Temple and Lehmann bounds for a sum of two powers in the s wave

In the continuum in three dimensions, H = −∇² + V(r) (ħ = 1, mass ½), with V(r) = r^(2/3) − 0.2/r^(2/3). Bound the lowest level E with ℓ = 0, using N-term polynomials in r times r e^(−0.8r) or in r² times r e^(−0.175r²) as reduced radial functions. Errors are relative to the kinetic energy.

Bounds are rounded outwards (lower ones down, upper ones up), and Temple's parameter ρ is rounded down. Errors and the gap come from the printed numbers.

Temple's bound, E ≥ ⟨H⟩ − σ²/(ρ − ⟨H⟩) with σ² = ⟨H²⟩ − ⟨H⟩², follows from (H − E)(H − ρ) ≥ 0. It needs a ρ above ⟨H⟩ and no higher than the rest of this sector's spectrum. Interval arithmetic shows V ≥ 3.5939 − 0.00764556/sinh²(0.26r) − 2.927756 sech²(0.26r). That Pöschl–Teller potential, a constant plus α²s(s − 1)/sinh²(αr) − α²b(b + 1) sech²(αr) with α = 0.26, s = 0.87 and b = 6.1, adds −α²(b − s − 2n)² to that constant for n nodes. It therefore has its second level at 3.5939 − (0.26·3.23)² ≈ 2.889, so take ρ = 2.88. For reference, node counting gives 1.87163804 < E < 1.87163805, with a kinetic energy near 0.544. The tables give the N-term Ritz upper bound, that state's variance and Temple bound, and Lehmann's lower bound. Brackets give errors from the middle of the node count's interval.

For u = r e^(−0.8r), Hu/u = 1.6/r − 0.2/r^(2/3) − 0.64 + r^(2/3). ⟨1/r⟩ = 4/5 = 0.8, ⟨1/r^(2/3)⟩ ≈ 0.814386 and ⟨r^(2/3)⟩ ≈ 1.46647, so ⟨H⟩ ≈ 1.94359. The square is 2.56/r² − 0.64/r^(5/3) + 0.04/r^(4/3) − 2.048/r + 0.256/r^(2/3) + 3.2/r^(1/3) + 0.0096 − 1.28r^(2/3) + r^(4/3), so ⟨H²⟩ ≈ 3.27680 − 0.62545 + 0.03379 − 1.63840 + 0.20848 + 2.81562 + 0.00960 − 1.87708 + 2.47426 ≈ 4.6776 and σ² ≈ 0.9001. Temple subtracts 0.9001/0.9364 ≈ 0.9612.
With u normalized and ru added, the matrices of 1, H and H² are S ≈ [[1, 1.875], [1.875, 4.6875]], H ≈ [[1.94359, 3.52313], [3.52313, 10.3071]] and G ≈ [[4.67762, 5.5971], [5.5971, 25.3014]]. From the unrounded entries, Ritz's equation is λ² − 5.29572λ + 6.50265 ≈ 0. Lehmann's bound, the best Temple bound in the span, is the root below ρ of det(G − ρH − λ(H − ρS)), here λ² − 18.8382λ + 31.2827 ≈ 0.
N | Ritz | its σ² | its Temple bound | Lehmann
1 | 1.944 (13%) | 0.900 | 0.982 (164%) | 0.982 (164%)
2 | 1.935 (12%) | 0.555 | 1.347 (96%) | 1.840 (5.8%)
3 | 1.8810 (1.7%) | 0.0335 | 1.847 (4.5%) | 1.8678 (0.71%)
4 | 1.87248 (0.15%) | 0.0231 | 1.849 (4.2%) | 1.8683 (0.61%)
6 | 1.87190 (0.048%) | 0.00397 | 1.8679 (0.69%) | 1.87101 (0.12%)
8 | 1.8716440 (0.0011%) | 0.000588 | 1.87106 (0.11%) | 1.87152 (0.022%)
At N = 8 (0.1 s), the Ritz state's innermost 1% of probability carries 92% of σ², and its outermost 1% carries 1%. The node count's ρ = 2.95 would take Lehmann's bound to 1.871565 (0.013%).

For u = r e^(−0.175r²), Hu/u = −0.2/r^(2/3) + 1.05 + r^(2/3) − 0.1225r². ⟨1/r^(2/3)⟩ ≈ 0.7377247, ⟨r^(2/3)⟩ ≈ 1.506132 and ⟨r²⟩ = 30/7 ≈ 4.285714, so ⟨H⟩ ≈ 1.883587. The square is 0.04/r^(4/3) − 0.42/r^(2/3) + 0.7025 + 2.1r^(2/3) + 1.049r^(4/3) − 0.25725r² − 0.245r^(8/3) + 0.01500625r⁴, so ⟨H²⟩ ≈ 0.025303 − 0.309844 + 0.702500 + 3.162878 + 2.579578 − 1.102500 − 1.932870 + 0.459375 ≈ 3.58442 and σ² ≈ 0.03652. Temple subtracts 0.03652/0.9964 ≈ 0.03665.
Adding r²u gives S ≈ [[1, 4.28571], [4.28571, 30.6122]], H ≈ [[1.88359, 8.14745], [8.14745, 72.6066]] and G ≈ [[3.58442, 15.751], [15.751, 184.494]]. From the unrounded entries, Ritz's equation is λ² − 4.935295λ + 5.747699 ≈ 0. Lehmann's is λ² − 5.50761λ + 6.76162 ≈ 0.
N | Ritz | its σ² | its Temple bound | Lehmann
1 | 1.8836 (2.2%) | 0.0365 | 1.846 (4.7%) | 1.846 (4.7%)
2 | 1.8832 (2.1%) | 0.0359 | 1.847 (4.5%) | 1.847 (4.5%)
3 | 1.8739 (0.42%) | 0.0139 | 1.860 (2.1%) | 1.8624 (1.7%)
4 | 1.8731 (0.27%) | 0.0107 | 1.8624 (1.7%) | 1.8631 (1.6%)
6 | 1.87209 (0.083%) | 0.00544 | 1.8666 (0.93%) | 1.8670 (0.85%)
8 | 1.87184 (0.037%) | 0.00344 | 1.8684 (0.60%) | 1.8685 (0.58%)
At N = 8 (0.2 s), the Ritz state's innermost 1% of probability carries 57% of σ², and its outermost 1% carries 4%.

With ρ = 2.88, the tables give at best 1.87152 ≤ E ≤ 1.8716440, a gap of 0.023%.